Keeping one direction of a positive remainder for a hindered plane rotor

(a) A plane rotor has H = −d²/dθ² + V with V = −(1/4) cos θ − (1/2) cos 2θ, on 2π-periodic functions and in units of its rotational constant. E₀ is its lowest energy. Compare V with a solvable potential, then improve that bound by the Cauchy–Schwarz inequality.
(b) As in (a), with V = −(1/2) cos θ − (1/2) cos 2θ.
(c) As in (a), with V = −cos θ − (1/2) cos 2θ.

Bounds are rounded outwards (lower ones down, upper ones up). Percentages come from the rounded numbers as printed.

(a) The ground state has no node, so work among states even in θ. With c = cos θ ∈ [−1, 1], V = −c² − c/4 + 1/2.

Without V, H₀ has the levels n², with φ = 1 at energy e₀ = 0 and a gap Δ = 1 above it. The remainder P = V + 3/4 is nonnegative,
  V + 3/4 = −c² − c/4 + 5/4 = (1 − c)(c + 5/4) ≥ 0
and dropping it gives E₀ ≥ −3/4.

Keep instead P ≥ |Pφ⟩⟨Pφ|/⟨P⟩ and H₀ ≥ e₀ + Δ(1 − |φ⟩⟨φ|). Their sum exceeds e₀ by at least the lower eigenvalue δ of a 2 × 2 matrix on the span of φ and Pφ, with trace Δ + ⟨P²⟩/⟨P⟩ and determinant Δ⟨P⟩. Averaging over the normalized measure, ⟨cⁿ⁺²⟩/⟨cⁿ⟩ = (n + 1)/(n + 2) and odd moments vanish, so ⟨c²⟩ = 1/2 and ⟨c⁴⟩ = 3/8. Then
  ⟨P⟩ = ⟨−c² − c/4 + 5/4⟩ = −1/2 + 5/4 = 3/4
  ⟨P²⟩ = ⟨c⁴ + c³/2 − 39c²/16 − 5c/8 + 25/16⟩ = 3/8 − 39/32 + 25/16 = 23/32
  trace = 1 + (23/32)/(3/4) = 47/24 and determinant = 3/4
so E₀ ≥ −3/4 + δ = −3/4 + 47/48 − √((47/48)² − 3/4) = 11/48 − √481/48 > −0.228. From above, φ itself gives E₀ ≤ −3/4 + 3/4 = 0.

Take ψ = 1 + c/2 + c²/2, so that ψ′ = (−c − 1/2) sin θ. With ⟨c⁶⟩ = 5/16 as well,
  norm = ⟨c⁴/4 + c³/2 + 5c²/4 + c + 1⟩ = 3/32 + 5/8 + 1 = 55/32
  kinetic = ⟨−c⁴ − c³ + 3c²/4 + c + 1/4⟩ = −3/8 + 3/8 + 1/4 = 1/4
  potential = ⟨−c⁶/4 − 9c⁵/16 − 5c⁴/4 − 17c³/16 − 5c²/8 + c/4 + 1/2⟩ = −5/64 − 15/32 − 5/16 + 1/2 = −23/64
and E₀ ≤ (1/4 − 23/64)/(55/32) = −7/110 < −0.063.

So −0.228 ≤ E₀ ≤ −0.063, a gap of 24% of the zero-point energy (0.676). Numerically (uncertified) E₀ ≈ −0.0742. On the same scale the lower bounds −0.750 and −0.228 miss it by 100% and 23%, and the upper bounds 0.000 and −0.063 by 11% and 1.7%. The projection recovers 77% of what dropping P lost.

(b) With c = cos θ ∈ [−1, 1], V = −c² − c/2 + 1/2.

Without V, H₀ has the levels n², with φ = 1 at energy e₀ = 0 and a gap Δ = 1 above it. The remainder P = V + 1 is nonnegative,
  V + 1 = −c² − c/2 + 3/2 = (1 − c)(c + 3/2) ≥ 0
and dropping it gives E₀ ≥ −1.

Averaging over the normalized measure, ⟨cⁿ⁺²⟩/⟨cⁿ⟩ = (n + 1)/(n + 2) and odd moments vanish, so ⟨c²⟩ = 1/2 and ⟨c⁴⟩ = 3/8. Then
  ⟨P⟩ = ⟨−c² − c/2 + 3/2⟩ = −1/2 + 3/2 = 1
  ⟨P²⟩ = ⟨c⁴ + c³ − 11c²/4 − 3c/2 + 9/4⟩ = 3/8 − 11/8 + 9/4 = 5/4
  trace = 1 + (5/4) = 9/4 and determinant = 1
so E₀ ≥ −1 + δ = −1 + 9/8 − √((9/8)² − 1) = 1/8 − √17/8 > −0.391. From above, φ itself gives E₀ ≤ −1 + 1 = 0.

Take ψ = 1 + c + c²/2, so that ψ′ = (−c − 1) sin θ. With ⟨c⁶⟩ = 5/16 as well,
  norm = ⟨c⁴/4 + c³ + 2c² + 2c + 1⟩ = 3/32 + 1 + 1 = 67/32
  kinetic = ⟨−c⁴ − 2c³ + 2c + 1⟩ = −3/8 + 1 = 5/8
  potential = ⟨−c⁶/4 − 9c⁵/8 − 19c⁴/8 − 5c³/2 − c² + c/2 + 1/2⟩ = −5/64 − 57/64 − 1/2 + 1/2 = −31/32
and E₀ ≤ (5/8 − 31/32)/(67/32) = −11/67 < −0.164.

So −0.391 ≤ E₀ ≤ −0.164, a gap of 28% of the zero-point energy (0.816). Numerically (uncertified) E₀ ≈ −0.1844. On the same scale the lower bounds −1.000 and −0.391 miss it by 100% and 25%, and the upper bounds 0.000 and −0.164 by 23% and 2.5%. The projection recovers 75% of what dropping P lost. Temple's inequality can't use this φ and this gap, because ⟨P⟩ ≥ Δ.

(c) With c = cos θ ∈ [−1, 1], V = −c² − c + 1/2.

Without V, H₀ has the levels n², with φ = 1 at energy e₀ = 0 and a gap Δ = 1 above it. The remainder P = V + 3/2 is nonnegative,
  V + 3/2 = −c² − c + 2 = (1 − c)(c + 2) ≥ 0
and dropping it gives E₀ ≥ −3/2.

Averaging over the normalized measure, ⟨cⁿ⁺²⟩/⟨cⁿ⟩ = (n + 1)/(n + 2) and odd moments vanish, so ⟨c²⟩ = 1/2 and ⟨c⁴⟩ = 3/8. Then
  ⟨P⟩ = ⟨−c² − c + 2⟩ = −1/2 + 2 = 3/2
  ⟨P²⟩ = ⟨c⁴ + 2c³ − 3c² − 4c + 4⟩ = 3/8 − 3/2 + 4 = 23/8
  trace = 1 + (23/8)/(3/2) = 35/12 and determinant = 3/2
so E₀ ≥ −3/2 + δ = −3/2 + 35/24 − √((35/24)² − 3/2) = −5/6 > −0.834. From above, φ itself gives E₀ ≤ −3/2 + 3/2 = 0.

Take ψ = 1 + c + c², so that ψ′ = (−2c − 1) sin θ. With ⟨c⁶⟩ = 5/16 as well,
  norm = ⟨c⁴ + 2c³ + 3c² + 2c + 1⟩ = 3/8 + 3/2 + 1 = 23/8
  kinetic = ⟨−4c⁴ − 4c³ + 3c² + 4c + 1⟩ = −3/2 + 3/2 + 1 = 1
  potential = ⟨−c⁶ − 3c⁵ − 9c⁴/2 − 4c³ − 3c²/2 + 1/2⟩ = −5/16 − 27/16 − 3/4 + 1/2 = −9/4
and E₀ ≤ (1 − 9/4)/(23/8) = −10/23 < −0.434.

So −0.834 ≤ E₀ ≤ −0.434, a gap of 40% of the zero-point energy (1.00). Numerically (uncertified) E₀ ≈ −0.5000. On the same scale the lower bounds −1.500 and −0.834 miss it by 100% and 33%, and the upper bounds 0.000 and −0.434 by 50% and 6.6%. The projection recovers 67% of what dropping P lost. Temple's inequality can't use this φ and this gap, because ⟨P⟩ ≥ Δ.